The spinless Salpeter equation for a particle of mass 1 in the Yukawa potential

In the continuum in three dimensions (ħ = c = 1), H = √(p² + 1) + V(r), with V = −0.35e^(−0.02r)/r. Bound the lowest level E for ℓ = 0, 1 and 2. Gaps are relative to the binding energy below 1.

Bounds are rounded outwards (lower ones down, upper ones up); those from the best φ have an extra margin of 10⁻⁸. Gaps and other percentages come from the printed numbers.

Two local substitutes for the root give lower bounds. One is Herbst's inequality, which in the sector ℓ is |p| ≥ C/r with C = 2Γ(ℓ/2 + 1)²/Γ(ℓ/2 + ½)². It's applied after √(p² + 1) ≥ s|p| + √(1 − s²) for any s in [0, 1]. The other uses that the square root is operator monotone: for any φ(r), 1 + p² ≥ M = 1 + φ′ + (2ℓ + 2)φ/r − φ², so H ≥ V + √M if M ≥ 0. From above, the root lies below each tangent (1 + p² + μ²)/(2μ), which gives a Schrödinger operator, and Ritz's method can take it exactly in momentum space. All bounds are proved in interval arithmetic. Brackets show the gap to the best bound on the other side.

For ℓ = 0, where the binding energy is about 0.0634 (uncertified):
- With C = 2/π and s = 0.55, V + 0.55C/r ≥ 0, with its minimum at r → ∞, and the mass adds about 0.83516, so E ≥ 0.835 (161%).
- φ = 0.16/r + 0.369r/√(0.01 + r²) gives M = 0.1344/r² + 1 + 0.98892/√(0.01 + r²) − 0.136161r²/(0.01 + r²) − 0.369r²/(0.01 + r²)^(3/2) and E ≥ 0.9294 (12%), tightest at r ≈ 1.1 and ∞.
- φ = 0.1602/r + 0.363r/√(0.01 + r²) + 0.0074r e^(−0.2r) gives M = 0.13453596/r² + 1 + 0.01982904e^(−0.2r) − 0.00148r e^(−0.2r) + 0.9726948/√(0.01 + r²) − 0.00005476r²e^(−0.4r) − 0.0053724r²e^(−0.2r)/√(0.01 + r²) − 0.131769r²/(0.01 + r²) − 0.363r²/(0.01 + r²)^(3/2) and E ≥ 0.9316 (8.3%), tightest at r ≈ 0.93 and 5.9.
- φ = 0.1646/r + 0.299r/√(0.01 + r²) + 0.0063r e^(−0.2r) + 0.0629r/√(0.25 + r²) gives E ≥ 0.9322 (7.3%), tightest at r ≈ 1.3, 5.0 and ∞.
- The best φ solves a Klein–Gordon problem: a validated node count shows 1 + p² ≥ max(0.9325 − V, 0)², so E ≥ 0.9325 (6.9%).
- The nonrelativistic tangent μ = 1 adds 1 to the level of p²/2 + V, at most −0.05453, so E ≤ 0.9455 (21%).
- The tangent μ = 1.067 adds about 1.00210 to the level of p²/2.134 + V, at most −0.05862, so E ≤ 0.9435 (17%).
- The radial function e^(−0.42r) has ⟨V⟩ = −64827/462250 ≈ −0.14024 and ⟨p²⟩ = 0.1764, so Jensen's inequality would put its kinetic term below 1.08462. Its momentum density, ∝ p²/(p² + 0.1764)⁴, gives about 1.07907, so E ≤ 0.9389 (10%).
- Polynomials of 4, 6 and 8 terms times e^(−0.8r) give E ≤ 0.93779, 0.93700 and 0.93685 (1.2 s).
So 0.9325 ≤ E ≤ 0.93685, a gap of 6.9%. The last Ritz step gained 3.4% of that.

For ℓ = 1, where the binding energy is about 0.00948 (uncertified):
- With C = π/2 and s = 0.23, V + 0.23C/r ≥ 0, with its minimum at r → ∞, and the mass adds about 0.973191, so E ≥ 0.9731 (184%).
- φ = 1.5/r gives M = 2.25/r² + 1 and E ≥ 0.9789 (123%), tightest at r ≈ 6.3.
- φ = 0.5/r + 0.143r/√(25 + r²) gives M = 1.25/r² + 1 + 0.572/√(25 + r²) − 0.020449r²/(25 + r²) − 0.143r²/(25 + r²)^(3/2) and E ≥ 0.98963 (9.4%), tightest at r ≈ 8.3.
- φ = 0.42/r + 0.138r/√(25 + r²) + 0.00224r e^(−0.05r) gives M = 1.0836/r² + 1 + 0.0093184e^(−0.05r) − 0.000112r e^(−0.05r) − 0.0000050176r²e^(−0.1r) + 0.57408/√(25 + r²) − 0.00061824r²e^(−0.05r)/√(25 + r²) − 0.019044r²/(25 + r²) − 0.138r²/(25 + r²)^(3/2) and E ≥ 0.99034 (2.0%), tightest at r ≈ 4.6 and 15.
- The best φ gives E ≥ 0.9905198 (0.054%).
- The nonrelativistic tangent μ = 1 adds 1 to the level of p²/2 + V, at most −0.00922162, so E ≤ 0.9907784 (2.7%).
- The tangent μ = 1.015 adds about 1.00011084 to the level of p²/2.03 + V, at most −0.00943894, so E ≤ 0.9906719 (1.6%).
- The radial function r e^(−0.18r) has ⟨V⟩ = −413343/16290125 ≈ −0.025373838 and ⟨p²⟩ = 0.0324, so Jensen's inequality would put its kinetic term below 1.01607087. Its momentum density, ∝ p⁴/(p² + 0.0324)⁶, gives about 1.015920544, so E ≤ 0.9905468 (0.28%).
- Polynomials of 4, 6 and 8 terms times r e^(−0.25r) give E ≤ 0.99053124, 0.99052527 and 0.99052490 (1.4 s).
So 0.9905198 ≤ E ≤ 0.99052490, a gap of 0.054%. The last Ritz step gained 7.3% of that.

For ℓ = 2, where the binding energy is about 0.00162 (uncertified):
- With C = 8/π and s = 0.14, V + 0.14C/r ≥ 0, with its minimum at r → ∞, and the mass adds about 0.990152, so E ≥ 0.99015 (508%).
- φ = 2.5/r gives M = 6.25/r² + 1 and E ≥ 0.99602 (145%), tightest at r ≈ 19.
- φ = 1.2/r + 0.00414r e^(−0.02r) gives M = 4.56/r² + 1 + 0.019044e^(−0.02r) − 0.0000828r e^(−0.02r) − 0.0000171396r²e^(−0.04r) and E ≥ 0.99817 (13%), tightest at r ≈ 18 and 53.
- φ = 0.43/r + 0.004587r e^(−0.02r) + 0.0096r e^(−0.1r) gives M = 1.9651/r² + 1 + 0.02816418e^(−0.02r) − 0.00009174r e^(−0.02r) − 0.000021040569r²e^(−0.04r) + 0.058944e^(−0.1r) − 0.00096r e^(−0.1r) − 0.0000880704r²e^(−0.12r) − 0.00009216r²e^(−0.2r) and E ≥ 0.998353 (1.4%), tightest at r ≈ 24 and 51.
- The best φ gives E ≥ 0.998375274 (0.0057%).
- The nonrelativistic tangent μ = 1 adds 1 to the level of p²/2 + V, at most −0.0015978140, so E ≤ 0.998402186 (1.7%).
- The tangent μ = 1.0053 adds about 1.0000139710 to the level of p²/2.0106 + V, at most −0.0016254410, so E ≤ 0.998388530 (0.82%).
- The radial function r² e^(−0.1r) has ⟨V⟩ = −35000/5314683 ≈ −0.0065855292 and ⟨p²⟩ = 0.01, so Jensen's inequality would put its kinetic term below 1.0049875622. Its momentum density, ∝ p⁶/(p² + 0.01)⁸, gives about 1.0049778894, so E ≤ 0.998392361 (1.1%).
- Polynomials of 4, 6 and 8 terms times r² e^(−0.1r) give E ≤ 0.998375601, 0.998375385 and 0.998375366 (1.5 s).
So 0.998375274 ≤ E ≤ 0.998375366, a gap of 0.0057%. The last Ritz step gained 21% of that.

The step from ℓ = 0 to ℓ = 1 is therefore between 0.0536 and 0.0581.